Shooting with a truncated series for a Coulomb-plus-quadratic potential in three dimensions

(a) A particle in three dimensions has H = −∇² + V with V = 4r² − 6/r (ħ²/2m = 1). E₀ is its lowest energy with angular momentum ℓ = 1. Enclose E₀ with a few terms of a Taylor series.
(b) As in (a), with V = 4r² − 10/r.
(c) As in (a), with V = 4r² − 16/r.

Bounds are rounded outwards (lower ones down, upper ones up). Gaps and percentages come from the rounded numbers as printed.

(a) Writing ψ = rYf(r), with Y a spherical harmonic, makes f a radial function in 5 dimensions, with ∇²f = f″ + 4f′/r and weight r⁴.

Solve (H − E)Pφ = 0 by a series P = Σcₙrⁿ with c₀ = 1, and cut it off, leaving (H − E)Pφ = Rφ. If P > 0 and R ≥ 0, Barta's inequality gives E₀ ≥ E. If R ≤ 0 up to a first zero of P, then Pφ cut off there is a trial state, and E₀ ≤ E.

With E = 1 and φ = e^(−7r/2), n(n + 3)cₙ = (7n + 1)cₙ₋₁ − (53/4)cₙ₋₂ + 4cₙ₋₄. So c₁ = 8/4 = 2 and c₂ = (30 − 53/4)/10 = 67/40. Stopping there,
  P = 67r²/40 + 2r + 1 > 0
  R = 67r⁴/10 + 8r³ − 2911r²/160 + 207r/20 = r(r − 2/3)²(67r/10 + 254/15) + 45r²/32 + 305r/108 ≥ 0
so E₀ ≥ 1.

With E = 7/2 and φ = e^(−7r/2), n(n + 3)cₙ = (7n + 1)cₙ₋₁ − (63/4)cₙ₋₂ + 4cₙ₋₄. So c₁ = 8/4 = 2, c₂ = (30 − 63/4)/10 = 57/40, c₃ = (627/20 − 63/2)/18 = −1/120 and c₄ = (−29/120 − 3591/160 + 4)/28 = −8969/13440. Stopping there,
  P(3) = 1 + 6 + 513/40 − 9/40 − 242163/4480 < 0
  −R = 8969r⁶/3360 + r⁵/30 − 41499r⁴/2560 + 445r³/28 = r³(r − 3/2)²(8969r/3360 + 20299/3360) + 2r³(r − 1)² + r³(1343/4480 − 1657r/17920) ≥ 0 up to r = 3
so E₀ ≤ 7/2 = 3.5.

So 1.00 ≤ E₀ ≤ 3.50, a gap of 33% of the kinetic energy (7.47). Numerically (uncertified) E₀ ≈ 2.849. On the same scale the lower bound misses it by 25%, and the upper by 8.7%.

(b) With E = −4 and φ = e^(−4r), n(n + 3)cₙ = (8n − 2)cₙ₋₁ − 12cₙ₋₂ + 4cₙ₋₄. So c₁ = 6/4 = 3/2 and c₂ = (21 − 12)/10 = 9/10. Stopping there,
  P = 9r²/10 + 3r/2 + 1 > 0
  R = 18r⁴/5 + 6r³ − 34r²/5 + 9r/5 = r(r − 1/2)²(18r/5 + 983/140) + (361/140)r(r − 5/38)² ≥ 0
so E₀ ≥ −4.

With E = −10/3 and φ = e^(−3r), n(n + 3)cₙ = (6n − 4)cₙ₋₁ − (17/3)cₙ₋₂ + 4cₙ₋₄. So c₁ = 2/4 = 1/2, c₂ = (4 − 17/3)/10 = −1/6, c₃ = (−7/3 − 17/6)/18 = −31/108, c₄ = (−155/27 + 17/18 + 4)/28 = −43/1512 and c₅ = (−559/756 + 527/324 + 2)/40 = 1637/22680. Stopping there,
  P = 1637r⁵/22680 − 43r⁴/1512 − 31r³/108 − r²/6 + r/2 + 1 = (r − 2)²(1637r³/22680 + 5903r²/22680 + 3r/8 + 1/4) + 683r³/7560 + 479r²/11340 > 0
  R = 1637r⁷/5670 − 43r⁶/378 − 105949r⁵/68040 + 40919r⁴/22680 = r⁴(r − 3/2)²(1637r/5670 + 79/105) + 857r⁵/17010 + 505r⁴/4536 ≥ 0
so E₀ ≥ −10/3 > −3.34.

With E = −2 and φ = e^(−5r/2), n(n + 3)cₙ = (5n − 5)cₙ₋₁ − (17/4)cₙ₋₂ + 4cₙ₋₄. So c₁ = 0/4 = 0 and c₂ = (−17/4)/10 = −17/40. Stopping there,
  P(2) = 1 − 17/10 < 0
  −R = 17r⁴/10 − 929r²/160 + 17r/4 = r(r − 1)²(17r/10 + 12/5) + r(r − 433/320)² + 1951r/102400 ≥ 0 up to r = 2
so E₀ ≤ −2.

With E = −14/5 and φ = e^(−4r), n(n + 3)cₙ = (8n − 2)cₙ₋₁ − (66/5)cₙ₋₂ + 4cₙ₋₄. So c₁ = 6/4 = 3/2, c₂ = (21 − 66/5)/10 = 39/50, c₃ = (429/25 − 99/5)/18 = −11/75 and c₄ = (−22/5 − 1287/125 + 4)/28 = −191/500. Stopping there,
  P(3) = 1 + 9/2 + 351/50 − 99/25 − 15471/500 < 0
  −R = 191r⁶/125 + 44r⁵/75 − 10203r⁴/1250 + 329r³/50 = (191/125)r⁴(r − 1)² + (1366/375)r³(r − 4/3)² + 263r⁴/11250 + 703r³/6750 ≥ 0 up to r = 3
so E₀ ≤ −14/5 = −2.8.

So −3.34 ≤ E₀ ≤ −2.80, a gap of 5.1% of the kinetic energy (10.6). Numerically (uncertified) E₀ ≈ −3.050. On the same scale the lower bounds −4.00 and −3.34 miss it by 9.0% and 2.7%, and the upper bounds −2.00 and −2.80 by 9.9% and 2.4%.

(c) With E = −16 and φ = e^(−9r/2), n(n + 3)cₙ = (9n − 7)cₙ₋₁ − (17/4)cₙ₋₂ + 4cₙ₋₄. So c₁ = 2/4 = 1/2 and c₂ = (11/2 − 17/4)/10 = 1/8. Stopping there,
  P = r²/8 + r/2 + 1 > 0
  R = r⁴/2 + 2r³ + 111r²/32 + 3r/8 ≥ 0
so E₀ ≥ −16.

With E = −59/4 and φ = e^(−7r/2), n(n + 3)cₙ = (7n − 9)cₙ₋₁ + (5/2)cₙ₋₂ + 4cₙ₋₄. So c₁ = (−2)/4 = −1/2, c₂ = (−5/2 + 5/2)/10 = 0, c₃ = (−5/4)/18 = −5/72 and c₄ = (−95/72 + 4)/28 = 193/2016. Stopping there,
  P = 193r⁴/2016 − 5r³/72 − r/2 + 1 = (r − 3/2)²(193r²/2016 + 439r/2016 + 1177/2688) + 145r/448 + 53/3584 > 0
  R = 193r⁶/504 − 5r⁵/18 + 965r⁴/4032 + 53r³/168 = (193/504)r⁴(r − 70/193)² + 49015r⁴/259392 + 53r³/168 ≥ 0
so E₀ ≥ −59/4 = −14.75.

With E = −71/5 and φ = e^(−9r/2), n(n + 3)cₙ = (9n − 7)cₙ₋₁ − (121/20)cₙ₋₂ + 4cₙ₋₄. So c₁ = 2/4 = 1/2, c₂ = (11/2 − 121/20)/10 = −11/200 and c₃ = (−11/10 − 121/40)/18 = −11/48. Stopping there,
  P(3) = 1 + 3/2 − 99/200 − 99/16 < 0
  −R = 11r⁵/12 + 11r⁴/50 − 3251r³/960 + 27757r²/12000 = (11/12)r³(r − 1)² + (154/75)r²(r − 21/20)² + 71r³/8000 + 2957r²/60000 ≥ 0 up to r = 3
so E₀ ≤ −71/5 = −14.2.

With E = −57/4 and φ = e^(−5r), n(n + 3)cₙ = (10n − 6)cₙ₋₁ − (43/4)cₙ₋₂ + 4cₙ₋₄. So c₁ = 4/4 = 1, c₂ = (14 − 43/4)/10 = 13/40, c₃ = (39/5 − 43/4)/18 = −59/360 and c₄ = (−1003/180 − 559/160 + 4)/28 = −1459/8064. Stopping there,
  P(3) = 1 + 3 + 117/40 − 177/40 − 13131/896 < 0
  −R = 1459r⁶/2016 + 59r⁵/90 − 523349r⁴/161280 + 11083r³/5040 = r³(r − 1)²(1459r/2016 + 3533/1680) + 38267r⁴/161280 + 121r³/1260 ≥ 0 up to r = 3
so E₀ ≤ −57/4 = −14.25.

So −14.75 ≤ E₀ ≤ −14.25, a gap of 2.6% of the kinetic energy (18.9). Numerically (uncertified) E₀ ≈ −14.340. On the same scale the lower bounds −16.00 and −14.75 miss it by 8.8% and 2.2%, and the upper bounds −14.20 and −14.25 by 0.74% and 0.48%.